Casimir bounds for spins 1/2 on a heptagonal prism

All 14 sites have spin s = 1/2. H = Σ J Sᵢ·Sⱼ over 21 bonds:
J = 2 on 1–2, 1–7, 2–3, 3–4, 4–5, 5–6, 6–7, 8–9, 8–14, 9–10, 10–11, 11–12, 12–13, 13–14
J = −1 on 1–8, 2–9, 3–10, 4–11, 5–12, 6–13, 7–14
Bound E₀, the lowest of its 16,384 energies, by splitting H into solvable pieces.

Bounds are rounded outwards (lower ones down, upper ones up). Gaps, the slack and its shares come from the printed numbers.

If H is a sum of pieces, E₀ is at least the sum of their lowest eigenvalues. S(A) sums the spins on the sites A, so S(A)² = Σ s(s+1) + 2Σ Sᵢ·Sⱼ. Two such spins of sizes a and b, coupled to c (written a ⊗ b → c), have S(A)·S(B) = [c(c+1) − a(a+1) − b(b+1)]/2. Images are under the 28 symmetries generated by (2 7)(3 6)(4 5)(9 14)(10 13)(11 12), (1 2 3 4 5 6 7)(8 9 10 11 12 13 14) and (1 8)(2 9)(3 10)(4 11)(5 12)(6 13)(7 14).

Minimizing each bond, E₀ ≥ −14×2×(1/2)×(1/2 + 1) − 7×(1/2)×(1/2) = −22.75. That would need S₁·S(2,7) = −2×0.75 = −1.5, below its minimum −1.

A star is a site with some of its neighbours. A linear program shares the couplings among stars:
  S₁·S(2,7) ≥ −(1/2)×(1 + 1) = −1 [14 images]
  −S₁·S₈ ≥ −(1/2)×(1/2) = −0.25; likewise S₂·S₉, S₃·S₁₀, S₄·S₁₁, S₅·S₁₂, S₆·S₁₃ and S₇·S₁₄
Pairs in several pieces get their full J: 2×1 = 2 on 1–2 (and pairs equivalent by symmetry). So E₀ ≥ −14×1 − 7×0.25 = −15.75. Bicliques such as S(1,9)·S(2,8) gain nothing.

Any state's mean energy bounds E₀ from above. A collinear state with 2, 4, 6, 9, 11, 13 down frustrates 1–7, 8–14 and gives −12×0.5 − 7×0.25 + 2×0.5 = −6.75. In a coupled state Sᵢ acts as gᵢS(A) (projection theorem), with g = 1 at first. Joining A to B adds the energy K times the product S(A)·S(B), where K = Σ J gᵢgⱼ over the bonds between them:
  Align S(4,6) to 1: g = 1/2.
  Align S(8,10) to 1: g = 1/2.
  S(4,6) with S₅, 1 ⊗ 1/2 → 1/2: product (0.75 − 2 − 0.75)/2 = −1, K = 2×2×(1/2) = 2, energy −2; g scales by (2 − 1)/0.75 = 4/3 and −1/3.
  S(8,10) with S₉, 1 ⊗ 1/2 → 1/2: product (0.75 − 2 − 0.75)/2 = −1, K = 2×2×(1/2) = 2, energy −2; g scales by (2 − 1)/0.75 = 4/3 and −1/3.
  S₂ with S(4,5,6), 1/2 ⊗ 1/2 → 1: product (2 − 0.75 − 0.75)/2 = 0.25, K = 0, energy 0; g scales by 1/2 and 1/2.
  S(8,9,10) with S₁₂, 1/2 ⊗ 1/2 → 1: product (2 − 0.75 − 0.75)/2 = 0.25, K = 0, energy 0; g scales by 1/2 and 1/2.
  S₁ with S₇, 1/2 ⊗ 1/2 → 0: product (0 − 0.75 − 0.75)/2 = −0.75, K = 2, energy −1.5.
  S₁₃ with S₁₄, 1/2 ⊗ 1/2 → 0: product (0 − 0.75 − 0.75)/2 = −0.75, K = 2, energy −1.5.
  S(2,4,5,6) with S₃, 1 ⊗ 1/2 → 1/2: product (0.75 − 2 − 0.75)/2 = −1, K = 2×(1/2) + 2×(1/3) = 5/3, energy −5/3; g scales by (2 − 1)/0.75 = 4/3 and −1/3.
  S(2…6) with S(8,9,10,12), 1/2 ⊗ 1 → 1/2: product (0.75 − 0.75 − 2)/2 = −1, K = −1×(−1/6)×(2/3) − 1×(−1/3)×(1/3) − 1×(−2/9)×(1/2) = 1/3, energy −1/3; g scales by (0.75 − 1)/0.75 = −1/3 and 4/3.
  S(2…6,8,9,10,12) with S₁₁, 1/2 ⊗ 1/2 → 0: product (0 − 0.75 − 0.75)/2 = −0.75, K = −1×(−4/27) + 2×(4/9) + 2×(2/3) = 64/27, energy −16/9.
So E₀ ≤ −2×2 − 2×1.5 − 5/3 − 1/3 − 16/9 = −97/9, with S = 0.

method | certified E₀ | relative gap to −12.628
21 bonds | ≥ −22.750 | 80%
+ 56 stars | ≥ −15.750 | 25%
+ 7 bicliques | ≥ −15.750 | 25%
+ mixtures of S(A)², S(B)², S(A)·S(B) on pairs, ≤ 6 connected sites, stars or bicliques (<0.1 s) | ≥ −15.750 | 25%
SDP, ⟨O†O⟩ ≥ 0 for O linear in the spins (7 moments, <0.1 s) | ≥ −24.171 | 91%
SDP, O quadratic (145 moments, 0.3 s) | ≥ −13.043 | 3.3%
collinear | ≤ −6.750 | 47%
coupled | ≤ −10.777 | 15%
diagonalization (blocks ≤ 1001, 1 s) | −12.629 to −12.628 | 0

Uncertified ⟨Sᵢ·Sⱼ⟩, averaged over images, in the ground state (coupled state in brackets): −0.403 (−0.369) on 1–2, 0.194 (0.063) on 1–8. The last split's slack, −12.628 + 15.75 = 3.122, divides among its pieces by how far their means in that state (from unrounded correlations) exceed their minima:
piece | mean | minimum | share with images
S₁·S(2,7) | −0.805 | −1 | 87%
−S₁·S₈ | −0.194 | −0.25 | 13%

Diagonalization finds S = 0 for the ground state. It puts other total spins, led by 1, above −12.172, so at least 0.456 higher.